Six quantum particles joined as a network of 12 bonds: bounds from springs

Six distinguishable particles of mass 1 move in the three-dimensional continuum at zero total momentum. They are bonded along 12, 13, 15, 16, 25, 26, 34, 35, 36, 45, 46, 56, and H = Σpᵢ²/2mᵢ + Σ_bonds v(r), with ħ = 1. Bound the ground-state energy E for v = √r and v = r⁶.

Bounds are rounded outwards (lower ones down, upper ones up), and the constants in their formulas in the safe direction. Percentages come from the printed numbers.

If the kinetic energy is at least Σap², with each p conjugate to its bond, then E is at least the sum of the lowest levels e(a) of ap² + v. The naive split divides each particle's 1/2m equally among its bonds. Any springs kr²/2 on the bonds give a split that wastes nothing: if their ground state has ⟨r²⟩ = (3/2)D on a bond, then a = kD²/2 and p = Σₗ⟨rₗ·r⟩pₗ/⟨r²⟩ (optimized Hall–Post). In the tables D, a and e are rounded down in turn, and sums count each bond of a row. For k = 1 the normal modes' z = ω² solve (z − 4)(z − 6)²(z² − 8z + 14) = 0, and are 2.59, 4, 5.41, 6, 6, so Σω = ΣD ≈ 10.83.
bonds | naive a | D | a
12, 34 | 1/8 + 1/6 = 7/24 | 0.95790 | 0.45878
13 | 1/8 + 1/8 = 1/4 | 0.91580 | 0.41934
15, 16, 35, 36 | 1/8 + 1/10 = 9/40 | 0.86426 | 0.37347
25, 26, 45, 46 | 1/6 + 1/10 = 4/15 | 0.93218 | 0.43447
56 | 1/10 + 1/10 = 1/5 | 0.81649 | 0.33332

For v = √r, scaling gives e(a) ≥ 1.83339 a^(1/5). The best springs obey k ∝ 1/D^(3/4), solved by iteration (0.05 s) and rounded.
bond | naive e | e at k = 1 | tuned k | D | a | e
12 (×2) | 1.432 | 1.56882 | 0.87 | 1.01360 | 0.44691 | 1.56062
13 | 1.389 | 1.54087 | 0.91 | 0.95410 | 0.41418 | 1.53706
15 (×4) | 1.360 | 1.50558 | 0.95 | 0.89498 | 0.38046 | 1.51118
25 (×4) | 1.407 | 1.55183 | 0.89 | 0.98131 | 0.42852 | 1.54756
56 | 1.328 | 1.47172 | 1 | 0.83918 | 0.35211 | 1.48795
Summing over bonds gives E ≥ 16.649 (naive), 18.37987 (k = 1) and 18.38121 (tuned k). Parabolas α + 0.25 kr²/2 that touch v lie above it, so envelope theory gives Σα + (3/2)Σω ≤ 11.675 + 15.549 × √0.25, and E ≤ 19.450. A Gaussian with variances sD has ⟨H⟩ ≤ 3.8871/s + 14.583 s^(1/4), so E ≤ 18.464 at s = 1.05. Write it as exp(−ρ²/4s). Any function of this hyperradius ρ sees at most −1.0366∇² + 7.5043 √ρ in 15 dimensions, the operator that reproduces those terms, so E ≤ 18.444. A sum of 50 Gaussians reaches 18.422 (15 s).
Thus 18.38121 ≤ E ≤ 18.422. Relative to the best upper bound, the three splits fall short by 9.6%, 0.23% and 0.22%, and the envelope misses by 5.6%. Tuning the springs closes 3% of the gap left at k = 1.

For v = r⁶, scaling gives e(a) ≥ 4.33859 a^(3/4). The best springs obey k ∝ D², solved by iteration (0.05 s) and rounded.
bond | naive e | e at k = 1 | tuned k | D | a | e
12 (×2) | 1.721 | 2.4185 | 1 | 0.97759 | 0.47784 | 2.4935
13 | 1.533 | 2.2608 | 0.95 | 0.95341 | 0.43177 | 2.3109
15 (×4) | 1.417 | 2.0727 | 0.87 | 0.91124 | 0.36120 | 2.0214
25 (×4) | 1.609 | 2.3217 | 0.96 | 0.96097 | 0.44326 | 2.3569
56 | 1.297 | 1.9032 | 0.8 | 0.87204 | 0.30418 | 1.7770
Summing over bonds gives E ≥ 18.376 (naive), 26.5786 (k = 1) and 26.5881 (tuned k). Parabolas α + 3.59 kr²/2 that touch v lie below it, so envelope theory gives Σα + (3/2)Σω ≥ −9.858 + 15.629 × √3.59, and E ≥ 19.754. A Gaussian with variances sD has ⟨H⟩ ≤ 3.9075/s + 1047.4 s³, so E ≤ 27.745 at s = 0.188. Functions of its hyperradius see at most −1.0420∇² + 0.21619 ρ⁶ in 15 dimensions, so E ≤ 27.354. A sum of 50 Gaussians reaches 27.069 (2.2 s).
Thus 26.5881 ≤ E ≤ 27.069. Relative to the best upper bound, the three splits fall short by 32%, 1.8% and 1.8%, and the envelope misses by 27%. Tuning the springs closes 2% of the gap left at k = 1.